Delsarte–Yudin and Cohn–Woo three-point bounds for 11 particles on the sphere S⁵ with the long-range repulsion −r

N = 11 classical particles lie on the unit sphere in ℝ⁶, and r is the chord between two. The energy E sums −r over all 55 pairs, and E₀ is its minimum.

Bounds are rounded outwards (lower ones down, upper ones up). The percentages that pairs and triples leave or close come from the printed bounds.

With t = x·y = 1 − r²/2, a pair has f(t) = −(2 − 2t)^(1/2). The zonal polynomials of S⁵ are P₁ = t, P₂ = (6t² − 1)/5, P₃ = (8t³ − 3t)/5, P₄ = (80t⁴ − 48t² + 3)/35, … By the addition theorem, each structure factor S_k = 1 + (2/11) Σ_pairs P_k(t) is a sum of squares. For h = Σ c_k P_k,
E = 60.5 c₀ − 5.5 h(1) + Σ_pairs (f − h) + 5.5 Σ_(k≥1) c_k S_k,
so E₀ ≥ 60.5 c₀ − 5.5 h(1) if h ≤ f and c₁, c₂, … ≥ 0.

Where should h touch f? The uniform moments are ⟨t^j⟩ = 0, 1/6, 0, … If S₁ to S_m vanished, a particle's 10 partners would have Σ t^j = 11⟨t^j⟩ − 1 = −1, 5/6, −1, … up to j = m. Rule m, the Gauss or Radau quadrature for these sums, puts w partners at each root t of a polynomial. As f's derivatives are nonnegative, its Hermite interpolant there is an h ≤ f. Each has c_k ≥ 0, and proves E₀ ≥ 5.5 Σ w f. The last column is the rule's own 1 + Σ w P_(m+1)(t), which no real configuration can make negative. All entries are calculated from the unrounded t and w.
m | polynomial | t (w) | f(t) | lower bound | S_(m+1)
1 | 10t + 1 | −1/10 (10) | −1.483 | −81.579 | −0.88
2 | (t + 1)(54t + 1) | −1 (0.83), −0.019 (9.17) | −2.000, −1.427 | −81.1139 | 0.27
At m = 3, 24t² + 30t + 1 has a root outside (−1, 1). Rule 2 has S₄ = 2.6, S₅ = 0.097, S₆ = 1.4, S₇ = 0.23, S₈ = 2.1, and nothing negative up to k = 14, so by duality those degrees add nothing.

For an explicit h of degree 2, round the nodes to −1, 0, 0 (doubled where h is tangent). Calculated unrounded and shown to 6 decimals, f's divided differences are
order 0: −2, −1.414214, −1.414214
order 1: 0.585786, 0.707107
order 2: 0.12132
h = −2 + 0.585786(t + 1) + 0.12132(t + 1)t
= −1.414214 + 0.707107t + 0.12132t²
= −1.393994 + 0.707107 P₁ + 0.1011 P₂.
Here f − h = (t + 1)t² f⁽³⁾(ξ)/6 ≥ 0, h(1) = −0.58579 and E₀ ≥ −81.115.

Could real particles follow rule 2? Call its shells A, B. The polynomials ℓ_a = Σ ℓ_ak P_k that are 1 on shell a and 0 on the others are −0.0189 − 1.0189 P₁, 1.0189 + 1.0189 P₁. Sums of their products would be uniform averages, so a pair in shell c, at t, would carry 11 Σ ℓ_ak ℓ_bk P_k(t)/n_k − ℓ_a(1)δ_bc − ℓ_b(1)δ_ac triangles with the other sides a and b, where n_k = 1, 6 counts harmonics. The table uses the unrounded t and ℓ.
ab on c | Gram determinant | count
AA on A | −4 | 0.176
AB on A | −1.037 | −0.346
BB on A | −0.001 | 9.516
AA on B | −1.037 | −0.031
AB on B | −0.001 | 0.862
BB on B | 0.999 | 7.308
The count is negative for AB on A and AA on B. The count is positive, although a negative determinant forbids the triangle, for AA on A, BB on A and AB on B.

For three distinct particles x, y, z let u = x·y, v = x·z, p = y·z − uv and q = (1 − u²)(1 − v²). The zonal polynomials of the azimuths about x become Q₀ = 1, Q₁ = p, Q₂ = (5p² − q)/4, Q₃ = (7p³ − 3pq)/4, Q₄ = (21p⁴ − 14p²q + q²)/8, Q₅ = (33p⁵ − 30p³q + 5pq²)/8, … Averaged over triples, M_k[i, j] = 9⟨u^i v^j Q_k⟩ + ⟨u^(i+j) (1 − u²)^k⟩ is positive semidefinite, by the same addition theorem, and the Gram determinant requires q ≥ p². A semidefinite program adds this up to total degree D, and interval arithmetic verifies its bound.
D | moments | nearest shells t (w) with w > 0.06, uncertified | lower bound | seconds
4 | 10 | −1 (0.8), −0.12 (1.2), −0.003 (8) | −81.1020 | 0.08
6 | 22 | −0.94 (0.9), −0.1 (1.2), −2×10⁻⁵ (7.9) | −81.0943 | 0.2
8 | 40 | −1 (0.7), −0.5 (0.6), 0 (8.7) | −81.0888 | 0.5
10 | 66 | −1 (0.7), −0.5 (0.6), 0 (8.7) | no gain | 0.5
12 | 101 | −1 (0.7), −0.5 (0.6), 0 (8.7) | no gain | 0.6

The best of 1000 numerical descents has, numerically, 2 kinds of site (8 + 3). Its pairs lie at t = −1 (×4), −1/2 (×3), 0 (×48), where f = −2.000, −1.732, −1.414. Its verified energy gives −81.0888 ≤ E₀ ≤ −81.0784. Random positions average −75.882, so the correlation energy (the amount that the upper bound saves) is 5.196. Pairs alone leave 0.68% of the correlation energy. Triples close 33.5% of that at D = 4, 55.2% at D = 6, 70.7% at D = 8, 70.7% at D = 10 and 70.7% at D = 12, leaving 0.20%.

At D = 6 the gain over pairs (uncertified) falls to 13% without M₁ and 20% without M₂. It stays above 95% without any one of q ≥ p², M₀ and M₃. At D = 12, S₁ to S₄ are 0, 0.014, 0.37, 2.4 in the relaxed optimum (where 0 means under 10⁻⁴) and 0, 0.036, 0.33, 2.4 in the trial. On the trial, the certificate's slack comes from M₂ (over 99%) and smaller terms (under 1%). No pair's slack can exceed the gap, so interval bounds on it show that a ground state has every r ≥ 1.